Ising model on the triangular bilayer, with J₁, J₁′, J₃ and Y

The infinite triangular bilayer consists of the integer points (x, y, z) with z = 0 or 1, with metric R² = x² + xy + y² + z². Each site has a spin σ = ±1, and H = Σ J σᵢσⱼ + Σ Y σᵢσⱼσₖσₗ, counting each pair once, with couplings labelled by symmetry class. Y acts on every image of the square (0,0,0), (1,0,0), (0,0,1), (1,0,1) (3/2 per site).

class | R² | example | pairs per site
1 | 1 | (0,0,0) to (1,0,0), Δz = 0 | 3
1′ | 1 | (0,0,0) to (0,0,1), Δz = ±1 | 1/2
3 | 3 | (0,0,0) to (1,1,0) | 3

Bound the ground-state energy per site, E₀, for (J₁, J₁′, J₃, Y) = (3, 1, 1, 1), (−3, 1, 2, 1), (3, 2, −1, 1) and (4, 2, 2, −1).

With spatial averages C = ⟨σᵢσⱼ⟩ and U = ⟨σᵢσⱼσₖσₗ⟩, the energy per site is E = 3J₁C₁ + (1/2)J₁′C₁′ + 3J₃C₃ + (3/2)YU. An inequality that holds in every state of a small cluster can be averaged over all the cluster's symmetry images. That makes it a linear constraint on these moments in any configuration, periodic or not. Below, a, b, c, … are the values on a cluster's sites, in order, and brackets give the classes of their pairs. Each step adds a constraint that the last optimum violates, and minimizes E again. The steps were picked from a wider search, with the final certificate known.

For (3, 1, 1, 1), E = 9C₁ + (1/2)C₁′ + 3C₃ + (3/2)U. Term by term, E ≥ −14 at the moments (C₁, C₁′, C₃, U) = (−1, −1, −1, −1).
On the equilateral triangle a (0,0,0), b (1,0,0), c (0,1,0) [all pairs in class 1], ⟨(a+b+c)²⟩ = 3 + 6C₁ ≥ 1, as the sum is odd, so L₁ = 1 + 3C₁ ≥ 0. It was −2 at the last optimum; now linear programming gives E ≥ −8 at (−1/3, −1, −1, −1).
On the equilateral triangle a (2,0,0), b (0,1,0), c (1,2,0) [all pairs in class 3], (a+b+c)² ≥ 1 gives L₂ = 1 + 3C₃ ≥ 0. It was −2; now E ≥ −6 at (−1/3, −1, −1/3, −1).
On the square a (0,0,0), b (1,0,0), c (0,0,1), d (1,0,1), add these lines, whose means follow the arrows:
  ab + cd → 2C₁
  abcd → U
Over 2⁴ states the least sum is −1, so L₃ = 1 + 2C₁ + U ≥ 0. It was −2/3; now E ≥ −5 at (−1/3, −1, −1/3, −1/3).
On the sites of L₃, add:
  ac + bd → 2C₁′
  abcd → U
Over 2⁴ states the least sum is −1, so L₄ = 1 + 2C₁′ + U ≥ 0. It was −4/3; now E ≥ −14/3 at (−1/3, −1/3, −1/3, −1/3).
On a (0,0,0), b (1,0,0), c (0,1,0), d (1,1,0), e (0,0,1), f (1,0,1), g (0,1,1), add:
  2(ab + ac) + bc + bd + cd + ef + eg + fg → 10C₁
  2ae + bf + cg → 4C₁′
  2ad → 2C₃
  be + ce − (df + dg) → 0, in a further class 2, with R² = 2
  abef + aceg + bcfg → 3U
Over 2⁷ states the least sum is −5, so L₅ = 5 + 10C₁ + 4C₁′ + 2C₃ + 3U ≥ 0. It was −4/3; now E ≥ −9/2 at (−1/3, 0, −1/3, −1/3).
The certificate is E + 9/2 = (11/6)L₁ + (11/12)L₂ + (9/8)L₃ + (1/8)L₅, in which no term is negative. From above, a search of periodic cells suggests σ = −1 only at (0,0,0), (0,1,0), (0,0,1), (1,1,1), with periods (2,0,0), (0,2,0) (8-site cell). Per cell 16 of 24, 2 of 4 and 16 of 24 pairs are antiparallel, which matches the optimum, so E₀ = −9/2.
Relative to the ordering energy (a uniformly random configuration’s energy minus this one’s), 9/2, the gap went 211%, 78%, 33%, 11%, 3.7%, 0, and dropping one constraint reopens it to 81% (L₁), 41% (L₂), 17% (L₃) or 3.7% (L₅). For general couplings the multipliers are (6J₁ − J₁′ − 6Y)/6 on L₁, (12J₃ − J₁′)/12 on L₂, (12Y − 3J₁′)/8 on L₃ and J₁′/8 on L₅. Varying J₃ alone, the proof holds for J₃ ≥ 1/12.

For (−3, 1, 2, 1), E = −9C₁ + (1/2)C₁′ + 6C₃ + (3/2)U. With L₁ to L₅, E ≥ −25/2 at (1, 0, −1/3, −1).
On (0,0,0), (1,0,0), (1,1,0) [ab, bc in class 1; ac in 3], (a−b+c)² ≥ 1 gives L₆ = 1 − 2C₁ + C₃ ≥ 0. It was −4/3; now E ≥ −13/2 at (1/3, 0, −1/3, −1).
On the sites of L₃, add:
  −(ab + cd) → −2C₁
  abcd → U
Over 2⁴ states the least sum is −1, so L₇ = 1 − 2C₁ + U ≥ 0. It was −2/3; now E ≥ −17/3 at (1/3, −1/3, −1/3, −1/3).
On a (2,−1,0), b (0,0,0), c (1,0,0), d (1,1,0), e (0,0,1), f (1,0,1), g (1,1,1), add:
  −3(ef + fg) − 4ac − 7(bc + cd) → −24C₁
  3(be + dg) + 2cf → 8C₁′
  4(ab + ad + bd) → 12C₃
  4af + bf + df − 3(ce + cg) → 0, in class 2
  3(bcef + cdfg) → 6U
Over 2⁷ states the least sum is −14, so L₈ = 7 − 12C₁ + 4C₁′ + 6C₃ + 3U ≥ 0. It was −4/3; now E ≥ −11/2 at (1/3, 0, −1/3, −1/3).
The certificate is E + 11/2 = (7/8)L₂ + (21/8)L₆ + (9/8)L₇ + (1/8)L₈. Take σ = −1 only where y + z ≡ 0, 1 mod 4 (8-site cell). Per cell 8 of 24, 2 of 4 and 16 of 24 pairs are antiparallel, which matches the optimum, so E₀ = −11/2.
Relative to the ordering energy, 11/2, the gap went 127%, 18%, 3.0%, 0, and dropping one constraint reopens it to 32% (L₂), 64% (L₆), 14% (L₇) or 3.0% (L₈). As U = −1/3 + (1/3)L₂ − L₆ + L₇, any configuration within ε of E₀ has −1/3 − (8/21)ε ≤ U ≤ −1/3 + (8/9)ε.

For (3, 2, −1, 1), E = 9C₁ + C₁′ − 3C₃ + (3/2)U. With L₁ to L₈, E ≥ −41/6 at (−1/3, −1/3, 1, −1/3).
The certificate is E + 41/6 = (7/3)L₁ + L₃ + (1/2)L₄ + 3(1 − C₃). Take σ = +1 only where x − y − z ≡ 0 mod 3 (6-site cell). Per cell 12 of 18, 2 of 3 and 0 of 18 pairs are antiparallel, which matches the optimum, so E₀ = −41/6.
Relative to the ordering energy, 41/6, dropping one constraint reopens the gap to 54% (L₁), 9.8% (L₃) or 4.9% (L₄). The simpler choice of σ = −1 only where y + z ≡ 0 mod 2 (4-site cell) has moments (−1/3, −1, −1/3, 1), so the certificate's nonzero terms are L₃ = 4/3 and 1 − C₃ = 4/3, and it lies 4/3 + 3·(4/3) = 16/3 above the lower bound.

For (4, 2, 2, −1), E = 12C₁ + C₁′ + 6C₃ − (3/2)U. With L₁ to L₈, E ≥ −17/2 at (−1/3, −1, −1/3, 1).
The certificate is E + 17/2 = 4L₁ + 2L₂ + (1 + C₁′) + (3/2)(1 − U). Take σ = −1 only where y + z ≡ 0 mod 2 (4-site cell). Per cell 8 of 12, 2 of 2 and 8 of 12 pairs are antiparallel, which matches the optimum, so E₀ = −17/2.
Relative to the ordering energy, 17/2, dropping one constraint reopens the gap to 75% (L₁) or 43% (L₂). For general couplings the multipliers are J₁ on L₁, J₃ on L₂, J₁′/2 on (1 + C₁′) and −3Y/2 on (1 − U). Varying J₃ alone, the proof holds for J₃ ≥ 0. Below 0 the structure is beaten by σ = −1 only at (0,0,0), (1,0,1), (0,1,1), with periods (1,1,0), (−1,2,0) (6-site cell), with moments (−1/3, −1, 1, 1).

The searches whose results were kept took 0.9 s.